Blume–Capel model on the bcc lattice, with J₁, h and D

The infinite bcc lattice consists of the integer points (x, y, z) with all three coordinates even or all odd, with metric R² = x² + y² + z². Each site has a spin S = 0 or ±1, and H = Σ J SᵢSⱼ + Σ D Sᵢ² − Σ h Sᵢ, counting each pair once, with couplings labelled by symmetry class.

class | R² | example | pairs per site
1 | 3 | (0,0,0) to (1,1,1) | 4

Bound the ground-state energy per site, E₀, for (J₁, h, D) = (1, 7, 2), (3, 1, 3) and (−3, 1, 2).

With spatial averages M = ⟨S⟩, Q = ⟨S²⟩ and C = ⟨SᵢSⱼ⟩, the energy per site is E = 4J₁C₁ − hM + DQ. An inequality that holds in every state of a small cluster can be averaged over all the cluster's symmetry images. That makes it a linear constraint on these moments in any configuration, periodic or not. Below, a, b, c, … are the values on a cluster's sites, in order, and brackets give the classes of their pairs. Each step adds a constraint that the last optimum violates, and minimizes E again. The steps were picked from a wider search, with the final certificate known.

For (1, 7, 2), E = −7M + 2Q + 4C₁. Term by term, E ≥ −11 at the moments (M, Q, C₁) = (1, 0, −1).
On the site a (0,0,0), the integer N = a has ⟨N⟩ = M and ⟨N²⟩ = Q, so N(N−1) ≥ 0 gives L₁ = −M + Q ≥ 0. It was −1 at the last optimum; now linear programming gives E ≥ −9 at (1, 1, −1).
On (0,0,0), (1,1,1) [in class 1], (a+b−1)(a+b−2) ≥ 0 gives L₂ = 1 − 3M + Q + C₁ ≥ 0. It was −2; now E ≥ −13/3 at (1/3, 1, −1).
On the sites of L₂, (a+b)(a+b−1) ≥ 0 gives L₃ = −M + Q + C₁ ≥ 0. It was −1/3; now E ≥ −7/2 at (1/2, 1, −1/2).
On the sites of L₂, −a − b + ab ≥ −1 in all 3² states, so L₄ = 1 − 2M + C₁ ≥ 0. It was −1/2; now E ≥ −5/2 at (1/2, 1/2, 0).
The certificate is E + 5/2 = (1/2)L₁ + (3/2)L₃ + (5/2)L₄, in which no term is negative. From above, a search of periodic cells suggests S = +1 where x ≡ 0 mod 2; otherwise S = 0 (2-site cell). Per cell SᵢSⱼ sums to 0 over 8 pairs, which matches the optimum, so E₀ = −5/2.
Relative to the ordering energy (a uniformly random configuration’s energy minus this one’s), 4/3 + 5/2 = 23/6, the gap went 222%, 170%, 48%, 26%, 0, and dropping one constraint reopens it to 39% (L₃) or 26% (L₄). Dropping just L₁ costs nothing. For general couplings the multipliers are (h + D − 8J₁)/2 on L₁, (8J₁ − h + D)/2 on L₃ and (h − D)/2 on L₄. Varying h alone, the proof holds for 6 ≤ h ≤ 10. Below 6 the structure is beaten by S = −1 where x ≡ 0 mod 2; otherwise S = +1 (2-site cell), with moments (0, 1, −1). Above 10 it is beaten by S = +1 everywhere, with moments (1, 1, 1).

For (3, 1, 3), E = −M + 3Q + 12C₁. With L₁ to L₄, E ≥ −11 at (−1, 0, −1).
On the sites of L₂, (a+b)(a+b+1) ≥ 0 gives L₅ = M + Q + C₁ ≥ 0. It was −2; now E ≥ −9 at (0, 1, −1).
The certificate is E + 9 = 2L₃ + L₅ + 9(1 + C₁). Take S = −1 where x ≡ 0 mod 2; otherwise S = +1 (2-site cell). Per cell SᵢSⱼ sums to −8 over 8 pairs, which matches the optimum, so E₀ = −9.
Relative to the ordering energy, 2 + 9 = 11, the gap went 18%, 0, and dropping one constraint reopens it to 18% (L₅). Dropping just L₃ costs nothing. As M = −(1/2)L₃ + (1/2)L₅, any configuration within ε of E₀ has −(1/4)ε ≤ M ≤ (1/2)ε.

For (−3, 1, 2), E = −M + 2Q − 12C₁. With L₁ to L₅, E ≥ −12 at (0, 0, 1).
On the sites of L₂, (b−a)(b−a−1) ≥ 0 gives L₆ = Q − C₁ ≥ 0. It was −1; now E ≥ −11 at (1, 1, 1).
The certificate is E + 11 = L₁ + L₆ + 11(1 − C₁). Take S = +1 everywhere. Per cell SᵢSⱼ sums to 4 over 4 pairs, which matches the optimum, so E₀ = −11.
Relative to the ordering energy, 4/3 + 11 = 37/3, the gap went 8.1%, 0, and dropping one constraint reopens it to 8.1% (L₆). Dropping just L₁ costs nothing. For general couplings the multipliers are h on L₁, D − h on L₆ and h − 4J₁ − D on (1 − C₁). Varying h alone, the proof holds for 0 ≤ h ≤ 2.

The searches whose results were kept took 0.3 s.